Two equal rooms joined by one door

The hard box 0 < x < 20, 0 < y < 7 has a thin hard wall at x = 10, open for 2 < y < 5. Bound the lowest levels of the continuum −∇².

Bounds, including those on the lowest level's shift, are rounded outwards (lower ones down, upper ones up). Gaps and the shift come from the printed numbers.

Without the wall, the first levels are 449π²/19600 = 0.2261 and 149π²/4900 = 0.300117. With the door shut, the first is 149π²/4900 = 0.300117. At energy E, the mode sin qy with q = mπ/7 has κ = √(q² − E), and with unit value at the wall and zero at both ends, its slope drops there by D = 2κ coth 10κ.

Weinstein's method lowers the levels by relaxing ψ = 0 on the wall to the single condition ∫gψ dy = 0. Take g = 1 on (0, 1.75), 6 on (1.75, 2), 6 on (5, 5.25) and 1 on (5.25, 7), so that G = ∫g sin qy dy = [1 + 5 cos(7q/4) − 6 cos(2q) + 6 cos(5q) − 5 cos(21q/4) − cos(7q)]/q. At E = 0.275:

m | κ | D | G | G²/D ≤
1 | 0.27126i | −1.186 | 3.541 | −10.57
3 | 1.240 | 2.480 | 4.2636 | 7.33
5 | 2.182 | 4.364 | −1.070 | 0.27
7 | 3.0975 | 6.195 | −0.932 | 0.15
9 | 4.005 | 8.010 | 2.907 | 1.06
11 | 4.909 | 9.818 | 1.163 | 0.14
13 | 5.811 | 11.62 | −2.152 | 0.40
15 | 6.712 | 13.42 | 0.236 | 0.01
17 | 7.612 | 15.22 | 2.606 | 0.45
19 | 8.511 | 17.02 | −0.282 | 0.01

The modes that the table skips have G = 0. The later terms add at most 0.70, for a total of at most −0.05. A negative total means that the constraint removes the one level below E, so λ₁ ≥ 0.275. From above, let ψ solve −∇²ψ = Eψ in each room. Across the door it is piecewise linear, with 0 at the ends and 2 at 2.5, 3 at 3.5 and 2 at 4.5. Its transform is F = [−4 sin(2q) + 3 sin(5q/2) + 2 sin(7q/2) + 3 sin(9q/2) − 4 sin(5q)]/q². At E = 0.28:

m | κ | D | F | F²D ≤
1 | 0.28032i | −1.593 | 5.7152 | −52.03
3 | 1.238 | 2.476 | −3.7546 | 34.91
5 | 2.1807 | 4.361 | 1.203 | 6.32
7 | 3.0967 | 6.193 | 0.405 | 1.02
9 | 4.0044 | 8.009 | −0.5848 | 2.74
11 | 4.9083 | 9.817 | 0.006 | 0.01
13 | 5.810 | 11.62 | 0.4013 | 1.88
15 | 6.711 | 13.42 | −0.301 | 1.22
17 | 7.611 | 15.22 | −0.002 | 0.01
19 | 8.511 | 17.02 | 0.131 | 0.30

The modes that the table skips have F = 0. The later terms add at most 0.52, for a total of at most −3.1. This has the sign of ∫|∇ψ|² − Eψ², so λ₁ ≤ 0.28. With several functions of each kind the sums become matrices, whose negative eigenvalues count the levels. The first row below starts afresh, with a constant g on each piece of wall and a single hat function in each door, and later rows subdivide these, most finely near the wall's tips. Levels that the first row already fixes to within 0.05% are left out.

functions g, ψ | λ₁ | λ₃ | λ₅ | λ₁'s gap/shift | time
2, 1 | 0.266 to 0.284 | 0.483 to 0.531 | 0.876 to 0.905 | 78% | 0.2 s
8, 5 | 0.2759 to 0.2781 | 0.5071 to 0.5134 | 0.8997 to 0.9007 | 9.5% | 0.2 s
14, 11 | 0.27672 to 0.27726 | 0.5093 to 0.5110 | 0.9000 to 0.9003 | 2.3% | 0.2 s
28, 23 | 0.276953 to 0.276999 | 0.5100 to 0.5102 | 0.9001 to 0.9002 | 0.20% | 0.4 s

The shift of λ₁ from the shut room is 0.02311 to 0.02317, and the table divides by the first. This shift is also the splitting from the lowest odd state, since that ignores the door.